Entropy of the hard-core lattice gas on a two-dimensional net with coordination 2, 4, 5 and 7

The infinite net has sites A, B, C and D in each cell (x,y). The bonds are A–B, A–B(−1,0), B–B(0,1), B–C, B–D, B–D(0,−1), C–C(0,1), C–D, D–D(0,1) and their translates, where a bare letter means cell 0. Each site holds n = 0 or 1 particles. The Boltzmann weight has a factor (1 − nᵢnⱼ) for each bond. Z sums these weights on a box of N sites with free boundaries. Bound p = lim (ln Z)/N, the entropy per site.

Bounds are rounded outwards (lower ones down, upper ones up). Gaps and percentages come from the printed numbers.

Label sublattices by y mod 2, and give the states 0, 1 independent probabilities (1/2, 1/2) on A, C₁ and D₀; (1, 0) on B, C₀ and D₁, which breaks no exclusion. No state has an entropy above p, so p ≥ 0.3465.

Order the sites by y, then x, then letter, and write the weight as a product of one factor W per site, which depends on that site and on a few earlier ones, its shield. Summing over the last site turns its W into a number R(shield), and so on backwards, so each site multiplies Z by between min R and max R. Moving a positive factor from some sites in one W to their translates in another leaves p unchanged, and can make R more even. Each site is numbered 0, and its shield 1, 2, … is the first k of its list, but always includes those before the semicolon, with which it interacts.
A: B(−1,0); D(0,−1), B(0,−1), C(0,−1), D(1,−1), B(1,−1), D(−1,0), C(1,−1), C(−1,0), D(2,−1)
B: A, D(0,−1), B(0,−1); C(0,−1), D(1,−1), B(1,−1), D(−1,0), B(−1,0), C(1,−1), C(−1,0)
C: B, C(0,−1); D(0,−1), D(−1,0), B(−1,0), D(1,−1), B(1,−1), C(−1,0), C(1,−1), D(−2,0)
D: C, B, D(0,−1); D(−1,0), B(−1,0), D(1,−1), B(1,−1), C(−1,0), C(1,−1), D(−2,0)
States that break an exclusion within the shield cannot occur, and are left out.

With nothing moved, only the sites that interact with site 0 matter.
A: W = (1 − n₀n₁), so R(0) = 2, R(1) = 1.
B: With the exclusion already obeyed on 2–3, W = (1 − n₀n₁)(1 − n₀n₂)(1 − n₀n₃), so R(000) = 2, and otherwise R = 1.
C: W = (1 − n₀n₁)(1 − n₀n₂), so R(00) = 2, R(01) = R(10) = R(11) = 1.
D: With the exclusion already obeyed on 1–2 and 2–3, W = (1 − n₀n₁)(1 − n₀n₂)(1 − n₀n₃), so R(000) = 2, and otherwise R = 1.
Hence 1 × 1 × 1 × 1 ≤ e^(4p) ≤ 2 × 2 × 2 × 2, and 0.000 ≤ p ≤ 0.694.

At k = 1, move factors from 1 of A to 0 of B; 1 of C to 0 of B; 2 of C to 0 of C; 2 of D to 0 of B; 1 of D to 0 of C and 3 of D to 0 of D.
A: W = (1 − n₀n₁) · 2^n₁, and R = 2 always.
B: With the exclusion already obeyed on 2–3, W = (1 − n₀n₁)(1 − n₀n₂)(1 − n₀n₃) · (1/2)^n₀ · (4/5)^n₀ · (3/5)^n₀, so R(000) = 1 + 6/25 = 31/25, and otherwise R = 1.
C: W = (1 − n₀n₁)(1 − n₀n₂) · (5/4)^(−n₀ + n₁ + n₂) · (3/4)^n₀, so R(00) = 1 + 3/5 = 8/5, R(01) = R(10) = 5/4, R(11) = 25/16.
D: With the exclusion already obeyed on 1–2 and 2–3, W = (1 − n₀n₁)(1 − n₀n₂)(1 − n₀n₃) · (5/3)^n₂ · (4/3)^(−n₀ + n₁ + n₃), so R(000) = 1 + 3/4 = 7/4, R(001) = R(100) = 4/3, R(010) = 5/3, R(101) = 16/9.
Hence 2 × 1 × 5/4 × 4/3 ≤ e^(4p) ≤ 2 × 31/25 × 8/5 × 16/9, and 0.300 ≤ p ≤ 0.489.

At k = 3, move factors from 1 of A to 0 of B; 1 of C to 0 of B; 2 of C to 0 of C; 3 of C to 0 of D; 2 of D to 0 of B; 1 of D to 0 of C; 3 of D to 0 of D and 1,3 of D to 0,3 of C.
A: With the exclusion already obeyed on 2–3, W = (1 − n₀n₁) · 2^n₁, and R = 2 always.
B: With the exclusion already obeyed on 2–3, W = (1 − n₀n₁)(1 − n₀n₂)(1 − n₀n₃) · (1/2)^n₀ · (5/6)^n₀ · (6/11)^n₀, so R(000) = 1 + 5/22 = 27/22, and otherwise R = 1.
C: With the exclusion already obeyed on 1–3 and 2–3, W = (1 − n₀n₁)(1 − n₀n₂) · (6/5)^(−n₀ + n₁ + n₂) · (15/23)^n₃ · (6/11)^(n₀ − n₀n₃), so R(000) = 1 + 5/11 = 16/11, R(001) = 15/23 + 25/46 = 55/46, R(010) = R(100) = 6/5, R(110) = 36/25.
D: With the exclusion already obeyed on 1–2 and 2–3, W = (1 − n₀n₁)(1 − n₀n₂)(1 − n₀n₃) · (23/15)^n₀ · (11/6)^(−n₀ + n₁ − n₁n₃ + n₂ + n₃), so R(000) = 1 + 46/55 = 101/55, and otherwise R = 11/6.
Hence 2 × 1 × 55/46 × 11/6 ≤ e^(4p) ≤ 2 × 27/22 × 16/11 × 101/55, and 0.369 ≤ p ≤ 0.471.

Next, arbitrary moved factors are optimized for each side separately, the lower one by a local search. The upper bound is then the Markov entropy decomposition, which replaces the entropy per site by that of a site given its shield. Gaps are relative to Δ ≈ 0.415, the midpoint of the best bounds.
k | shield states | p ≥ | p ≤ | gap/Δ | time
1 | 17 | 0.398 | 0.453 | 13% | 0.1 s
2 | 19 | 0.400 | 0.444 | 11% | 0.1 s
3 | 22 | 0.4110 | 0.4202 | 2.2% | 0.1 s
4 | 36 | 0.4132 | 0.4156 | 0.58% | 0.1 s
6 | 108 | 0.41416 | 0.41511 | 0.23% | 0.1 s
8 | 228 | 0.41425 | 0.41496 | 0.17% | 0.2 s
10 | 560 | 0.41443 | 0.41459 | 0.039% | 0.6 s

The Bethe approximation, 0.4162, lies 0.39% of Δ above the best upper bound. At k = 10, the upper bound is 0.694 with nothing moved, 0.4529 with one-site factors, 0.41500 with pairs and 0.41459 with triples, as with all factors.

The local distribution that attains the k = 10 upper bound has, uncertified, ⟨nᵢ⟩ = 0.242, against 0.250 in the product state. With an added weight w^(nᵢ) for each site, the bounds on p are these.
w | product state ≥ | k = 10 ≥ | k = 10 ≤
4/5 | 0.293 | 0.36296 | 0.36309
7/8 | 0.314 | 0.38305 | 0.38320
10/11 | 0.323 | 0.39186 | 0.39201
1 | 0.346 | 0.41443 | 0.41459
11/10 | 0.370 | 0.43789 | 0.43807
8/7 | 0.380 | 0.44756 | 0.44774
5/4 | 0.405 | 0.47078 | 0.47097